The anatomy of a DQG certificate for triplet VBr, (4e, 6o)

The bond length is set to 2.31 Å. H is the Coulomb Hamiltonian of 4 electrons in the 6 natural orbitals of a ³A₂ CASSCF/cc-pVDZ solution, with 27 inner orbitals (14 a₁, 1 a₂, 6 b₁, 6 b₂) kept full. This finite model is defined by its integrals in double precision, and its lower bounds say nothing about the continuum.

Orbitals (C2v labels; main atomic weights):
1 (a₁): σ on V; V 4s 49%, V 3d 44%
2 (a₁), 3 (a₂): V 3dδ
4 (a₁): σ on V; V 3d 50%, V 4s 33%, non-valence 10%
5 (b₁), 6 (b₂): V 3dπ

The determinant Φ with occupations |211000⟩ and unpaired spins up lies at −3515.2372 hartree. E is H's lowest triplet eigenvalue, in millihartree (mEh) from there, and −E will be called the correlation energy. Which spin and symmetry blocks of the D, Q and G conditions carry the lower bound, and which squares hold its slack?

Energy bounds are rounded outwards (lower ones down, upper ones up). The gaps and percentages that follow come from the printed numbers, except the channels' shares in Φ and Ψ, which are rounded to add up to 100%.

⟨H⟩ is linear in the one- and two-electron density matrices (the moments), so its minimum under conditions that every state obeys is a lower bound, here certified in interval arithmetic. The minimizing moments are called the optimum. With annihilators a, occupations n = a†a and their total N, ⟨B†B⟩ ≥ 0 for any linear combination B of monomials aa (D), a†a† (Q) or a†a (G). For aaa (T1) or a†aa (T2), the three-electron terms cancel in ⟨B†B + BB†⟩ ≥ 0. T2′ is ⟨B†B + CC†⟩ ≥ 0, where C is of type a†aa and B adds single annihilators to it. The moments are averaged over the triplet (Φ's and Ψ's below, too), and obey the sum rules ⟨S²⟩ = 2 and ⟨X(N − 4)⟩ = 0 for X = 1 or a†a. So the 4 electrons form 2 singlet and 4 triplet pairs, and the 8 holes 9 and 19. The singlet operators are P(p,q) = (a_p↑a_q↓ + a_q↑a_p↓)/√2, P(p,p) = a_p↑a_p↓ and C(p,q) = (a†_p↑a_q↑ + a†_p↓a_q↓)/√2, and the triplets are represented by R(p,q) = a_p↑a_q↑ and M(p,q) = a†_p↑a_q↓. Each condition thus splits into a singlet and a triplet channel, which are matrices with a row for each operator.

Full CI (28 ³A₂ functions) gives a state Ψ with the leading weights |211000⟩ 0.422, |111100⟩ 0.285, |011200⟩ 0.198, |200011⟩ 0.050, |100111⟩ 0.026, |000211⟩ 0.018 and occupations 1.255, 0.906, 0.906, 0.745, 0.095, 0.095. With such a weight, Φ may lie well above the Hartree–Fock determinant, which would make relative gaps look smaller. Another triplet lies only about 3.5 mEh higher, so an optimum may resemble a mixture of states more than Ψ. Ψ proves E ≤ −101.99 and is numerically exact, so a lower bound's gap to that is its own slack. DQG gives E ≥ −122.9 in 0.03 s, a gap of 20.91 mEh, or 21% of the correlation energy.

The multipliers found write H − L = Σ w B†B, with L the bound and w ≥ 0 in mEh, up to the sum rules and the spin average. So in Φ the squares add up to −L = 122.9 mEh. These are the largest, with the leading terms of each normalized B (all such details are uncertified).
block | terms of B that annihilate Φ | its other terms | w | ⟨B†B⟩ in Φ | product
D singlet A₁ | 0.65 P(1,4) − 0.62 P(4,4) + … | −0.43 P(1,1) | 177 | 0.18 | 31.9
G singlet A₁ | 0.59 C(1,4) − 0.30 C(4,4) + 0.27 C(5,5) + … | 0.39 C(4,1) − 0.32 C(1,1) + 0.29 C(2,2) + 0.29 C(3,3) | 107 | 0.15 | 16.1
Q singlet A₁ | 0.67 P†(1,4) − 0.63 P†(1,1) + … | −0.39 P†(4,4) | 73.5 | 0.15 | 11.0
G singlet A₁ | −0.38 C(4,4) − 0.35 C(1,4) − 0.30 C(5,5) + … | 0.48 C(2,2) + 0.48 C(3,3) − 0.25 C(4,1) − 0.22 C(1,1) | 56.0 | 0.19 | 10.6
That is 57% of the sum.

In Ψ they add up to the gap, and the bound would be exact if every B annihilated Ψ. These are the largest there.
block | terms of B that annihilate Φ | its other terms | w | ⟨B†B⟩ in Ψ | product
G singlet A₁ | −0.38 C(4,4) − 0.35 C(1,4) − 0.30 C(5,5) + … | 0.48 C(2,2) + 0.48 C(3,3) − 0.25 C(4,1) − 0.22 C(1,1) | 56.0 | 0.14 | 7.84
G singlet B₁ | 0.53 C(2,5) + 0.53 C(3,6) − 0.23 C(4,5) + … | 0.39 C(5,2) + 0.39 C(6,3) − 0.10 C(5,1) | 61.8 | 0.062 | 3.83
G singlet B₂ | 0.53 C(2,6) − 0.53 C(3,5) + 0.23 C(4,6) + … | −0.39 C(5,3) + 0.39 C(6,2) + 0.10 C(6,1) | 61.8 | 0.062 | 3.83
G triplet A₁ | 0.68 M(4,4) − 0.55 M(1,4) − 0.13 M(1,1) + … | 0.29 M(2,2) + 0.29 M(3,3) + 0.20 M(4,1) | 19.4 | 0.11 | 2.13
That is 84% of the sum.

Each channel's share of those two sums, over all its squares before rounding, and the bound without it:
channel | rows | in Φ | in Ψ | E ≥ without it | factor on the gap
D singlet | 21 | 37% | 3% | −170.1 | ×3.26
D triplet | 15 | < 1% | < 1% | −122.9 | ×1.00
Q singlet | 21 | 9% | < 1% | −123.0 | ×1.00
Q triplet | 15 | < 1% | < 1% | −122.9 | ×1.00
G singlet | 36 | 52% | 87% | −148.6 | ×2.23
G triplet | 36 | 2% | 10% | −124.4 | ×1.07

Without the D singlet, the optimum violates D, for example on orbital 3 [V 3dδ]. For B = a₃↓a₃↑, B†B = n₃↑n₃↓ has the rounded mean 0.000 in Ψ, but −0.102 in that optimum.

Without the G singlet, the optimum violates G, for example on orbitals 1 [σ on V], 2 [V 3dδ] and 4 [σ on V]. Take B₁ = a†₄↓a₂↓ and B₂ = a†₁↑a₂↑.
rounded mean of | Ψ | optimum
B₁†B₁ = n₂↓(1−n₄↓) = n₂↓ − n₂↓n₄↓ | 0.306 | 0.253
B₂†B₂ = (1−n₁↑)n₂↑ = n₂↑ − n₁↑n₂↑ | 0.195 | 0.120
B₁†B₂ = a†₂↓a₄↓a†₁↑a₂↑ = a†₁↑a†₂↓a₄↓a₂↑ | −0.195 | −0.240
In the last column the cross term's size exceeds the Cauchy–Schwarz limit √(0.253×0.120) = 0.174. For B = B₁ + B₂, ⟨B†B⟩ = 0.253 + 0.120 − 2×0.240 = −0.107, against 0.111 in Ψ.

Without the G triplet, the optimum violates G, for example on orbitals 2, 3 [V 3dδ] and 4 [σ on V]. Take B₁ = a†₂↑a₂↓, B₂ = a†₃↑a₃↓ and B₃ = a†₄↑a₄↓.
rounded mean of | Ψ | optimum
B₁†B₁ = (1−n₂↑)n₂↓ = n₂↓ − n₂↑n₂↓ | 0.453 | 0.339
B₂†B₂ = (1−n₃↑)n₃↓ = n₃↓ − n₃↑n₃↓ | 0.453 | 0.339
B₃†B₃ = (1−n₄↑)n₄↓ = n₄↓ − n₄↑n₄↓ | 0.156 | 0.066
B₁†B₂ = a†₂↓a₂↑a†₃↑a₃↓ = a†₂↓a†₃↑a₃↓a₂↑ | 0.151 | 0.046
B₁†B₃ = a†₂↓a₂↑a†₄↑a₄↓ = a†₂↓a†₄↑a₄↓a₂↑ | −0.047 | −0.159
B₂†B₃ = a†₃↓a₃↑a†₄↑a₄↓ = a†₃↓a†₄↑a₄↓a₃↑ | −0.047 | −0.159
For B = B₁ + B₂ + 2B₃, the last column gives ⟨B†B⟩ = 0.339 + 0.339 + 4×0.066 + 2×0.046 − 4×0.159 − 4×0.159 = −0.238, against 1.456 in Ψ.

Dropping a single symmetry block of G gives these lower bounds, and factors on the gap.
symmetry | rows | singlet | triplet
A₁ | 12 | −146.2 (×2.11) | −124.4 (×1.07)
A₂ | 8 | −131.1 (×1.39) | −122.9 (×1.00)
B₁ | 8 | −131.0 (×1.39) | −122.9 (×1.00)
B₂ | 8 | −131.0 (×1.39) | −122.9 (×1.00)

Adding three-index channels to DQG, one at a time:
added | rows | E ≥ | gap closed | seconds
T1 doublet | 70 | −122.6 | 1.4% | 0.05
T1 quartet | 20 | −122.9 | 0% | 0.05
T2′ doublet | 222 | −105.80 | 82% | 0.2
T2′ quartet | 90 | −122.2 | 3.3% | 0.07
all four | 402 | −105.71 | 82% | 0.2